Sharing the kinetic energy among the terms of the potential r^(3/2) + 0.5r² + r⁴

In the continuum in three dimensions, H = −∇² + V(r) (ħ = 1, mass ½), with V(r) = r^(3/2) + 0.5r² + r⁴. Bound the lowest level E for ℓ = 0, ℓ = 1 and ℓ = 3 by splitting H into three one-term problems. Errors, in brackets, are relative to the kinetic energy.

Bounds are rounded outwards (lower ones down, upper ones up), and the scaled levels ε are rounded down. Errors come from the printed numbers.

Give each term a share x of T = −∇². The lowest level of a sum is at least the sum of the lowest levels, which by scaling are x^(3/7) ε for r^(3/2), √0.5 √x ε for 0.5r² and x^(2/3) ε for r⁴. Each ε is the level for coefficients of unit size. It depends on λ, where the centrifugal term is (λ² − ¼)/r². For r², ε = 2 + 2λ. Validated node counts bound ε from below in the other cases. The best shares make ⟨T⟩ equal in the pieces' own ground states. Next, λ²/r² can have its own shares y, so that a piece's kinetic part is proportional to x(−d²/dr² − 1/(4r²)) + yλ²/r², and its own λ is λ√(y/x). The best y make the pieces agree on ⟨1/r²⟩ too. Moments are uncertified, as is a piece's slack, which is its energy in the true state minus its lowest level. Errors are measured from the middle of the true level's interval.

For ℓ = 0, λ = 0.5, and the true level has 5.04803 < E < 5.04804, ⟨T⟩ ≈ 2.91 and ⟨1/r²⟩ ≈ 3.66. With ε = 2.70809, 3 and 3.79967, equal shares give 1.691 + 1.225 + 1.827, or E ≥ 4.74 (11%), and ⟨T⟩ ≈ 2.17, 1.84 and 3.65. Shares 0.201, 0.134 and 0.665 give 1.3615 + 0.7765 + 2.8949, or E ≥ 5.032 (0.55%), with ⟨T⟩ ≈ 2.90, 2.90 and 2.90, and ⟨1/r²⟩ ≈ 4.01, 3.86 and 3.50. With both kinds of share:
term | x | y | own λ | ε | level | ⟨1/r²⟩ | share of slack
r^(3/2) | 0.18 | 0.242 | 0.57975 | 2.83556 | 1.3598 | 3.66 | 55%
0.5r² | 0.13 | 0.149 | 0.53529 | 3.07058 | 0.7828 | 3.66 | 18%
r⁴ | 0.69 | 0.609 | 0.46974 | 3.7074 | 2.8949 | 3.66 | 27%
This sums to E ≥ 5.037 (0.38%), so y removes 31% of the error. The radial function exp(−½(r/b)²) has ⟨H⟩ ≈ 1.5/b² + 1.27846b^(3/2) + 0.75b² + 3.75b⁴. At b = 0.716 that is 2.9259 + 0.7746 + 0.3845 + 0.9856, so E ≤ 5.071 (0.79%). The radial function exp(−½(r/b)^2.2) has ⟨H⟩ ≈ 1.75163/b² + 1.14634b^(3/2) + 0.645052b² + 2.675134b⁴. At b = 0.776 that is 2.90883 + 0.78362 + 0.38843 + 0.97005, so E ≤ 5.0510 (0.10%).

For ℓ = 1, λ = 1.5, and the true level has 8.89118 < E < 8.89119, ⟨T⟩ ≈ 5.27 and ⟨1/r²⟩ ≈ 1.34. With ε = 4.25082, 5 and 7.10844, equal shares give 2.655 + 2.041 + 3.417, or E ≥ 8.11 (15%), and ⟨T⟩ ≈ 3.41, 3.06 and 6.83. Shares 0.156, 0.113 and 0.731 give 1.9172 + 1.1885 + 5.7684, or E ≥ 8.874 (0.33%), with ⟨T⟩ ≈ 5.27, 5.26 and 5.26, and ⟨1/r²⟩ ≈ 1.44, 1.40 and 1.31. With both kinds of share:
term | x | y | own λ | ε | level | ⟨1/r²⟩
r^(3/2) | 0.13 | 0.179 | 1.7601 | 4.63609 | 1.93381 | 1.34
0.5r² | 0.099 | 0.124 | 1.6787 | 5.35748 | 1.19196 | 1.34
r⁴ | 0.771 | 0.697 | 1.4262 | 6.84849 | 5.75835 | 1.34
This sums to E ≥ 8.8841 (0.13%), so y removes 59% of the error. The radial function r exp(−½(r/b)^2.3) has ⟨H⟩ ≈ 3.28111/b² + 1.57748b^(3/2) + 0.958436b² + 4.95635b⁴. At b = 0.789 that is 5.27068 + 1.10555 + 0.59665 + 1.92075, so E ≤ 8.8937 (0.048%).

For ℓ = 3, λ = 3.5, and the true level has 17.54460 < E < 17.54461, ⟨T⟩ ≈ 10.7 and ⟨1/r²⟩ ≈ 0.658. With ε = 7.10007, 9 and 14.9234, equal shares give 4.43 + 3.67 + 7.17, or E ≥ 15.2 (22%), and ⟨T⟩ ≈ 5.70, 5.51 and 14.3. Shares 0.111, 0.0882 and 0.8008 give 2.7677 + 1.8900 + 12.8692, or E ≥ 17.526 (0.17%), with ⟨T⟩ ≈ 10.7, 10.7 and 10.7, and ⟨1/r²⟩ ≈ 0.688, 0.680 and 0.652. With both kinds of share:
term | x | y | own λ | ε | level | ⟨1/r²⟩
r^(3/2) | 0.081 | 0.121 | 4.2778 | 8.15384 | 2.77696 | 0.658
0.5r² | 0.071 | 0.0942 | 4.0315 | 10.0629 | 1.89600 | 0.658
r⁴ | 0.848 | 0.7848 | 3.3671 | 14.3628 | 12.86776 | 0.658
This sums to E ≥ 17.5407 (0.036%), so y removes 79% of the error. The radial function r³ exp(−½(r/b)^2.3) has ⟨H⟩ ≈ 6.29437/b² + 2.36606b^(3/2) + 1.614768b² + 12.44914b⁴. At b = 0.766 that is 10.72741 + 1.58624 + 0.94747 + 4.28602, so E ≤ 17.5472 (0.024%).